Six strictly correlated electrons in a three-dimensional harmonic dot

In continuous three-dimensional space, six electrons have the angle-averaged density ρ of oscillator orbitals of unit length. By radial nodes and angular momentum, the occupations are 1 in (0, 0), 3 in (0, 1) and 2 in (0, 2). Pairs at distance d repel with w = 1/d. V is the least mean repulsion of any plan, a joint distribution of the 6 positions with density ρ.

Bounds on V and on integrals are rounded outwards (lower ones down, upper ones up), and percentages come from the printed numbers unless stated otherwise. The tangent's constant term is rounded down.

For a closed-form bound, project each position stereographically to a unit vector X in four dimensions, with r = 1.5 on the equator. Then 1/d = cc′/|X − X′| for c² = 3/(2.25 + r²). By its tangent in |X − X′|² near 1.55², 1/|X − X′| is at least 0.6991 + 0.2685 X·X′. The pair sums are squares of Σc and ΣcX less self-terms, and a mean square is at least the squared mean. With ∫ρc ≥ 4.895, ∫ρc² ≤ 4.105 and |∫ρcX| ≥ 0.39, this gives V ≥ ½[0.6991(4.895² − 4.105) + 0.2685(0.39² − 4.105)] ≥ 6.40.

Upper bounds. The mean number N(r) within r is 1, 2, … at r = 1.01, 1.29, 1.52, 1.76, 2.07. Cut ρ into 2400 thin shells of equal weight, deal them into 400 equally likely configurations, optimize each one's angles and rotate it at random. Placing electrons at N(r) = t, 1 + t, 2 + t, … for 0 < t < 1 gives V ≤ 6.5691, the zigzag t, 2 − t, 2 + t, 4 − t, 4 + t, … gives 6.5379, and annealing the deal gives 6.5343 (3 s).

Lower bounds. Suppose w ≥ g = u(r) + u(r′) + Σ_{l≤L} K_l(r, r′) P_l(cos θ) at all radii and mutual angles θ, where each kernel K_l is positive semidefinite. Summed over all pairs and self-pairs, its term is a sum of squared multipole moments, which average at least those of ρ (zero for l > 0). So V ≥ 5∫ρu + ½∬ρρK₀ − ½Σ∫ρK_l(r, r). A semidefinite program finds g in 18 radial splines, and interval arithmetic checks it everywhere, lowering it slightly where needed. Gaps to the best plan are relative to its repulsion:
L | unknowns | V ≥ | gap | time | g at r = r′ = 1.5
0 | 171 | 5.1175 | 22% | 3 s | 0.333
1 | 342 | 6.4129 | 1.9% | 5 s | 0.466 + 0.176 cos θ
2 | 513 | 6.5247 | 0.15% | 8 s | 0.502 + 0.231 cos θ + 0.062 P₂
3 | 684 | 6.5248 | 0.15% | 8 s | 0.502 + 0.231 cos θ + 0.062 P₂
4 | 855 | no gain | 0.15% | 10 s | 0.502 + 0.231 cos θ + 0.062 P₂
Terms of g under 0.0005 in size are left out.

So 6.5248 ≤ V ≤ 6.5343. What follows is uncertified. In the best plan, multipole fluctuations account for 5% of the unrounded gap (l = 0), 23% (l = 1), 24% (l = 2) and 4% (l = 3). The rest is any other l, w − g on the plan's pairs, and discretization.

The bound's derivative approximates the Kantorovich potential v = δV/δρ; a trap −v would balance the repulsion. The last three columns are averages over the best plan, for an electron at r and for the count within r:
r | N(r) | ρ | v − v(2.6) | r² × outward force | distance to nearest neighbour | count's variance
0.61 | 0.20 | 0.23 | 1.40 | 0.23 | 1.8 | 0.16
0.86 | 0.60 | 0.24 | 1.23 | 0.54 | 1.8 | 0.24
1.1 | 1.28 | 0.22 | 1.05 | 0.93 | 1.9 | 0.43
1.2 | 1.64 | 0.21 | 0.970 | 1.14 | 1.7 | 0.44
1.3 | 2.04 | 0.20 | 0.890 | 1.36 | 1.8 | 0.20
1.5 | 2.91 | 0.16 | 0.730 | 1.81 | 1.8 | 0.52
1.6 | 3.34 | 0.13 | 0.651 | 2.00 | 1.8 | 0.65
1.7 | 3.76 | 0.11 | 0.575 | 2.19 | 1.9 | 0.71
1.8 | 4.15 | 0.092 | 0.501 | 2.37 | 1.9 | 0.60
2 | 4.82 | 0.058 | 0.359 | 2.70 | 2.1 | 0.46
2.2 | 5.31 | 0.033 | 0.229 | 3.00 | 2.2 | 0.25
2.6 | 5.82 | 0.0081 | 0 | 3.50 | 2.5 | 0.15

How closely the rounded series for g follow w at r = r′ = 1.5:
θ | w | L = 1 | L = 2 | L = 4
15° | 2.554 | 0.636 | 0.781 | 0.781
30° | 1.288 | 0.618 | 0.741 | 0.741
45° | 0.871 | 0.590 | 0.681 | 0.681
60° | 0.667 | 0.554 | 0.610 | 0.610
75° | 0.548 | 0.512 | 0.537 | 0.537
90° | 0.471 | 0.466 | 0.471 | 0.471
105° | 0.420 | 0.420 | 0.417 | 0.417
120° | 0.385 | 0.378 | 0.379 | 0.379
150° | 0.345 | 0.314 | 0.341 | 0.341
180° | 0.333 | 0.290 | 0.333 | 0.333

Each program's dual is a relaxed pair distribution. In any plan 6 + 2⟨Σ_{i<j} P_l(cos θ)⟩ is a mean square, but these distributions need to keep it nonnegative only for l ≤ L:
l | L = 1 | L = 2 | L = 4 | plan
1 | 0.1 | 0.1 | 0.1 | 0.2
2 | −7 | 0.2 | 0.3 | 0.1
3 | 14 | 0.8 | 1.1 | 1.2
4 | 12 | 19 | 19 | 18
5 | −1.6 | −0.4 | −0.3 | 1.9
6 | 4 | 6 | 6 | 4

Some of the plan's configurations, as radii and angles from the outermost, with their repulsion before rounding:
1.9 at 0°, 1.9 at 90°, 1.8 at 90°, 1.8 at 170°, 1.2 at 94°, 0.49 at 81°: repulsion 6.54
2.2 at 0°, 2.1 at 96°, 1.5 at 88°, 1.5 at 173°, 1.2 at 88°, 0.69 at 75°: repulsion 6.53
2.4 at 0°, 2.1 at 98°, 1.5 at 87°, 1.4 at 174°, 1.1 at 83°, 0.81 at 73°: repulsion 6.51
2.7 at 0°, 1.7 at 94°, 1.7 at 92°, 1.4 at 178°, 1.0 at 78°, 0.90 at 72°: repulsion 6.49
2.5 at 0°, 2.0 at 97°, 1.6 at 89°, 1.4 at 177°, 0.98 at 78°, 0.94 at 77°: repulsion 6.52